Ising chain, with J₁, J₂, J₄, K, L and h

An infinite chain has spins σ = ±1. The energy is the sum over i of w = J₁σᵢ₋₁σᵢ + J₂σᵢ₋₂σᵢ + J₄σᵢ₋₄σᵢ + Kσᵢ₋₂σᵢ₋₁σᵢ + Lσᵢ₋₃σᵢ₋₂σᵢ₋₁σᵢ − hσᵢ. Bound the least energy per site, E₀, over all sequences, for (J₁, J₂, J₄, K, L, h) = (3, 3, 3, −1, −2, 6) and (−1, 2, 1, −1, 1, 1).

A sequence is a walk v → v′ on 16 states, the last four symbols, and w(x) is the cost of appending x. For any function u, u(v′) − u(v) telescopes, so E₀ ≥ min [w + u(v′) − u(v)] over all steps. Any cycle's mean cost is an upper bound, and the best u reaches the minimum mean cycle.

For (3, 3, 3, −1, −2, 6), no step is cheaper than appending + to −+−−, so E₀ ≥ −3 − 3 − 3 − 1 − 2 − 6 = −18. Howard's policy iteration chooses one step p from each state, at first the cheapest. It keeps the best cycle, reroutes the states that miss it, and solves u(v) = w − (cycle mean) + u(v′) along p. The next round takes the steps of least w + u(v′). The table gives each round's p, after rerouting, and its u.

v | w(+) | w(−) | p₁ | u₁ | p₂ | u₂ | p₃ | u₃
++++ | 0 | 0 | − | 20/3 | − | 22/3 | − | 2
+++− | 0 | 0 | + | 10/3 | − | 11/3 | − | −5/2
++−+ | 0 | 0 | + | 0 | − | 16/3 | − | 0
++−− | −12 | 12 | + | −14 | + | 0 | + | −7
+−++ | 4 | −4 | − | −10/3 | − | 28/3 | − | −1
+−+− | −4 | 4 | + | −20/3 | − | 5/3 | − | −9/2
+−−+ | −4 | 4 | − | −16/3 | − | 25/3 | − | 1/2
+−−− | −8 | 8 | + | −4 | + | 14/3 | + | −6
−+++ | −6 | 6 | + | 4 | + | 5 | + | 1/2
−++− | −6 | 6 | + | −8/3 | − | 29/3 | + | −3/2
−+−+ | −6 | 6 | + | −6 | + | 7 | + | −5/2
−+−− | −18 | 18 | + | −20 | + | −6 | + | −13
−−++ | −2 | 2 | − | 8/3 | − | 46/3 | + | 3
−−+− | −10 | 10 | + | −38/3 | + | 2/3 | + | −8
−−−+ | −10 | 10 | − | 2/3 | + | 9 | + | −5/2
−−−− | −14 | 14 | + | −10 | + | −4/3 | + | −12

Gaps are relative to the full range of the energy per site, from the minimum to the maximum mean cycle, 37/2.
Round 1: repeating (+−+) gives E₀ ≤ −10/3. The worst step, +++− → ++−−, gives E₀ ≥ −14 − 10/3 = −52/3, a gap of 76%.
Round 2: repeating (+−++−−) gives E₀ ≤ −11/3. The worst step, −−++ → −+++, gives E₀ ≥ −2 + 5 − 46/3 = −37/3, a gap of 47%.
Round 3: repeating (−−+−++−+) gives E₀ ≤ −9/2. Take u = u₃. Then no excess Δ = w + u(v′) − u(v) + 9/2 is negative:

v | u | Δ(+) | Δ(−)
++++ | 2 | 9/2 | 0
+++− | −5/2 | 7 | 0
++−+ | 0 | 7/2 | 0
++−− | −7 | 0 | 35/2
+−++ | −1 | 10 | 0
+−+− | −9/2 | 5/2 | 0
+−−+ | 1/2 | 3 | 0
+−−− | −6 | 0 | 13/2
−+++ | 1/2 | 0 | 15/2
−++− | −3/2 | 0 | 5
−+−+ | −5/2 | 0 | 17/2
−+−− | −13 | 0 | 59/2
−−++ | 3 | 0 | 2
−−+− | −8 | 0 | 19/2
−−−+ | −5/2 | 0 | 9
−−−− | −12 | 0 | 37/2

Δ vanishes along −−+− → −+−+ → +−++ → −++− → ++−+ → +−+− → −+−− → +−−+ → −−+−, which repeats (++−+−−+−), so E₀ = (−J₁ − 2J₄)/2 = −9/2. No other cycle ties. A cheapest fault, …(++−+−−+−) ++−+−++−+−−+− (++−+−−+−)…, pays 5/2 on +−+− → −+−+. Now vary J₂ alone. As E₀ is concave, certificates at the crossings and limits (not shown) prove the whole table.

a ground state | E₀ | range
(+) | J₂ − 3 | J₂ ≤ −2
(++−+−) | (J₂ − 23)/5 | −2 ≤ J₂ ≤ 1/2
(++−+−−+−) | −9/2 | 1/2 ≤ J₂ ≤ 9/2
(++++−−) | (−9 − J₂)/3 | 9/2 ≤ J₂ ≤ 6
(++−−) | 1 − J₂ | J₂ ≥ 6

For (−1, 2, 1, −1, 1, 1), no step is cheaper than appending − to +−+−, so E₀ ≥ −1 − 2 − 1 − 1 − 1 + 1 = −5.

v | w(+) | w(−) | p₁ | u₁ | p₂ | u₂
++++ | 1 | −1 | − | 0 | − | 0
+++− | 3 | −3 | − | −2/3 | − | −6/7
++−+ | −3 | 3 | + | 0 | + | 4/7
++−− | −1 | 1 | + | 2/3 | − | 2/7
+−++ | −1 | 1 | + | 4/3 | + | 12/7
+−+− | 5 | −5 | − | −14/3 | − | −26/7
+−−+ | −1 | 1 | + | 0 | + | 4/7
+−−− | −3 | 3 | + | −10/3 | + | −18/7
−+++ | −1 | 1 | + | 2/3 | + | 6/7
−++− | 1 | −1 | − | 4/3 | − | 8/7
−+−+ | −5 | 5 | + | −2 | + | −10/7
−+−− | −3 | 3 | + | −4/3 | + | −4/7
−−++ | −3 | 3 | + | −2/3 | + | −2/7
−−+− | 3 | −3 | − | −8/3 | − | −12/7
−−−+ | −3 | 3 | + | −2 | + | −10/7
−−−− | −5 | 5 | + | −16/3 | + | −32/7

Gaps are relative to the full range, 48/7.
Round 1: repeating (−−++++) gives E₀ ≤ −5/3. The worst step, ++−− → +−−−, gives E₀ ≥ 1 − 10/3 − 2/3 = −3, a gap of 19%.
Round 2: repeating (−−−++++) gives E₀ ≤ −13/7. Take u = u₂. Then no excess Δ = w + u(v′) − u(v) + 13/7 is negative:

v | u | Δ(+) | Δ(−)
++++ | 0 | 20/7 | 0
+++− | −6/7 | 44/7 | 0
++−+ | 4/7 | 0 | 4/7
++−− | 2/7 | 8/7 | 0
+−++ | 12/7 | 0 | 16/7
+−+− | −26/7 | 64/7 | 0
+−−+ | 4/7 | 0 | 4/7
+−−− | −18/7 | 0 | 20/7
−+++ | 6/7 | 0 | 8/7
−++− | 8/7 | 16/7 | 0
−+−+ | −10/7 | 0 | 32/7
−+−− | −4/7 | 0 | 20/7
−−++ | −2/7 | 0 | 44/7
−−+− | −12/7 | 36/7 | 0
−−−+ | −10/7 | 0 | 32/7
−−−− | −32/7 | 0 | 48/7

Δ vanishes along +−−− → −−−+ → −−++ → −+++ → ++++ → +++− → ++−− → +−−−, which repeats (++++−−−), so E₀ = (3J₁ − J₂ − 5J₄ + K − L − h)/7 = −13/7. No other cycle ties. A cheapest fault, …(++++−−−) +++−−− (++++−−−)…, pays 8/7 on −+++ → +++−. Now vary h ≥ 0 alone.

a ground state | E₀ | range
(+−−) | (h − 6)/3 | 0 ≤ h ≤ 3/5
(++++−−−) | (−12 − h)/7 | 3/5 ≤ h ≤ 2
(++++−−) | (−4 − h)/3 | 2 ≤ h ≤ 5
(+) | 2 − h | h ≥ 5